Blume–Emery–Griffiths model on the triangular lattice, with J₁, K₁, h and D

The infinite triangular lattice consists of the integer points (x, y), with metric R² = x² + xy + y². Each site has a spin S = 0 or ±1, and H = Σ J SᵢSⱼ + Σ K Sᵢ²Sⱼ² + Σ D Sᵢ² − Σ h Sᵢ, counting each pair once, with couplings labelled by symmetry class.

class | R² | example | pairs per site
1 | 1 | (0,0) to (1,0) | 3

Bound the ground-state energy per site, E₀, for (J₁, K₁, h, D) = (5, 4, 1, 3), (4, 1, 4, 1), (3, 1, 6, 2), (3, −1, 1, 2) and (5, 3, 29, 4).

With spatial averages M = ⟨S⟩, Q = ⟨S²⟩, C = ⟨SᵢSⱼ⟩ and X = ⟨Sᵢ²Sⱼ²⟩, the energy per site is E = 3J₁C₁ + 3K₁X₁ − hM + DQ. An inequality that holds in every state of a small cluster can be averaged over all the cluster's symmetry images. That makes it a linear constraint on these moments in any configuration, periodic or not. Below, a, b, c, … are the values on a cluster's sites, in order, and brackets give the classes of their pairs. Each step adds a constraint that the last optimum violates, and minimizes E again. The steps were picked from a wider search, with the final certificate known.

For (5, 4, 1, 3), E = −M + 3Q + 15C₁ + 12X₁. Term by term, E ≥ −16 at the moments (M, Q, C₁, X₁) = (1, 0, −1, 0).
On the site a (0,0), the integer N = a has ⟨N⟩ = M and ⟨N²⟩ = Q, so N(N−1) ≥ 0 gives L₁ = −M + Q ≥ 0. It was −1 at the last optimum; now linear programming gives E ≥ −15 at (0, 0, −1, 0).
On (0,0), (1,0) [in class 1], (a+b)(a+b−1) ≥ 0 gives L₂ = −M + Q + C₁ ≥ 0. It was −1; now E ≥ −14 at (−1, 0, −1, 0).
On the sites of L₂, (a+b)(a+b+1) ≥ 0 gives L₃ = M + Q + C₁ ≥ 0. It was −2; now E ≥ −12 at (0, 1, −1, 0).
On the sites of L₂, ab + a²b² ≥ 0 in all 3² states, so L₄ = C₁ + X₁ ≥ 0. It was −1; now E ≥ 0 at (0, 0, 0, 0).
The certificate is E = 2L₂ + L₃ + 12L₄, in which no term is negative. From above, a search of periodic cells suggests S = 0 everywhere. Per cell SᵢSⱼ sums to 0 over 3 pairs, which matches the optimum, so E₀ = 0.
Relative to the ordering energy (a uniformly random configuration’s energy minus this one’s), 22/3, the gap went 218%, 205%, 191%, 164%, 0, and dropping one constraint reopens it to 27% (L₂), 27% (L₃) or 164% (L₄). For general couplings the multipliers are (h + D)/2 on L₂, (D − h)/2 on L₃, 3J₁ − D on L₄ and 3K₁ + D − 3J₁ on X₁. Varying h alone, the proof holds for −3 ≤ h ≤ 3. Above 3 the structure is beaten by S = +1 where x − y ≡ 0 mod 3; otherwise S = 0 (3-site √3×√3 cell), with moments (1/3, 1/3, 0, 0).

For (4, 1, 4, 1), E = −4M + Q + 12C₁ + 3X₁. With L₁ to L₄, E ≥ −8 at (0, 1, −1, 1).
On the equilateral triangle a (0,0), b (1,0), c (0,1) [all pairs in class 1], (a+b+c)(a+b+c−1) ≥ 0 gives L₅ = −M + Q + 2C₁ ≥ 0. It was −1; now E ≥ −11/3 at (−1/3, 1, −2/3, 2/3).
On the sites of L₅, (a+b+c)(a+b+c+1) ≥ 0 gives L₆ = M + Q + 2C₁ ≥ 0. It was −2/3; now E ≥ −7/2 at (0, 1, −1/2, 1/2).
On the sites of L₂, −a² − b² + a²b² ≥ −1 in all 3² states, so L₇ = 1 − 2Q + X₁ ≥ 0. It was −1/2; now E ≥ −7/3 at (0, 2/3, −1/3, 1/3).
The certificate is E + 7/3 = (2/3)L₄ + (29/6)L₅ + (5/6)L₆ + (7/3)L₇. Take S = −1 where x − y ≡ 0 mod 3; S = +1 for 2; otherwise S = 0 (3-site √3×√3 cell). Per cell SᵢSⱼ sums to −3 over 9 pairs, which matches the optimum, so E₀ = −7/3.
Relative to the ordering energy, 2 + 7/3 = 13/3, the gap went 131%, 31%, 27%, 0, and dropping one constraint reopens it to 3.8% (L₄), 69% (L₅), 9.6% (L₆) or 27% (L₇). The simpler choice of S = 0 everywhere has moments (0, 0, 0, 0), so the certificate's nonzero term is L₇ = 1, and it lies (7/3)·1 = 7/3 above the lower bound.

For (3, 1, 6, 2), E = −6M + 2Q + 9C₁ + 3X₁. With L₁ to L₇, E ≥ −2 at (1/2, 1/2, 0, 0).
On the sites of L₅, (a+b+c−1)(a+b+c−2) ≥ 0 gives L₈ = 2 − 9M + 3Q + 6C₁ ≥ 0. It was −1; now E ≥ −14/9 at (1/3, 5/9, −1/9, 1/9).
On the sites of L₅, −a² − b² − c² + a²b² + a²c² + b²c² ≥ −1 in all 3³ states, so L₉ = 1 − 3Q + 3X₁ ≥ 0. It was −1/3; now E ≥ −4/3 at (1/3, 1/3, 0, 0).
The certificate is E + 4/3 = (1/2)L₁ + 4L₅ + (1/6)L₈ + L₉. Take S = +1 where x − y ≡ 0 mod 3; otherwise S = 0 (3-site √3×√3 cell). Per cell SᵢSⱼ sums to 0 over 9 pairs, which matches the optimum, so E₀ = −4/3.
Relative to the ordering energy, 8/3 + 4/3 = 4, the gap went 17%, 5.6%, 0, and dropping one constraint reopens it to 22% (L₅), 8.3% (L₈) or 5.6% (L₉). Dropping just L₁ costs nothing. As X₁ = L₁ + (1/2)L₅ − (1/6)L₈ + (1/3)L₉, and X₁ ≥ 0 always, any configuration within ε of E₀ has 0 ≤ X₁ ≤ 2ε.

For (3, −1, 1, 2), E = −M + 2Q + 9C₁ − 3X₁. With L₁ to L₉, E ≥ −11/2 at (0, 1, −1/2, 1).
On the sites of L₅, 2a² + 2b² + 2c² + 3ab + 3ac + 3bc − a²b² − a²c² − b²c² ≥ 0 in all 3³ states, so L₁₀ = 2Q + 3C₁ − X₁ ≥ 0. It was −1/2; now E ≥ −13/3 at (1/3, 1, −1/3, 1).
The certificate is E + 13/3 = L₅ + (7/3)L₁₀ + (11/3)(1 − Q) + (2/3)(1 − X₁). Take S = −1 where x − y ≡ 0 mod 3; otherwise S = +1 (3-site √3×√3 cell). Per cell SᵢSⱼ sums to −3 over 9 pairs, which matches the optimum, so E₀ = −13/3.
Relative to the ordering energy, 13/3, the gap went 27%, 0, and dropping one constraint reopens it to 27% (L₁₀). Dropping just L₅ costs nothing. For general couplings the multipliers are h on L₅, (3J₁ − 2h)/3 on L₁₀, (6J₁ − h − 3D)/3 on (1 − Q) and (2h − 3J₁ − 9K₁)/3 on (1 − X₁). Varying K₁ alone, the proof holds for K₁ ≤ −7/9.

For (5, 3, 29, 4), E = −29M + 4Q + 15C₁ + 9X₁. With L₁ to L₁₀, E ≥ −26/3 at (2/3, 2/3, 1/3, 1/3).
The certificate is E + 26/3 = (13/2)L₁ + L₇ + (5/2)L₈ + (8/3)L₉. Take S = 0 where x − y ≡ 0 mod 3; otherwise S = +1 (3-site √3×√3 cell). Per cell SᵢSⱼ sums to 3 over 9 pairs, which matches the optimum, so E₀ = −26/3.
Relative to the ordering energy, 20/3 + 26/3 = 46/3, dropping one constraint reopens the gap to 26% (L₁), 2.2% (L₇), 48% (L₈) or 8.7% (L₉). For general couplings the multipliers are (2h − 9J₁)/2 on L₁, h − 3J₁ − 3K₁ − D on L₇, J₁/2 on L₈ and (3J₁ + 6K₁ − h + D)/3 on L₉. Varying h alone, the proof holds for 28 ≤ h ≤ 37. Below 28 the structure is beaten by S = +1 where x − y ≡ 0 mod 3; otherwise S = 0 (3-site √3×√3 cell), with moments (1/3, 1/3, 0, 0).

The searches whose results were kept took 0.3 s.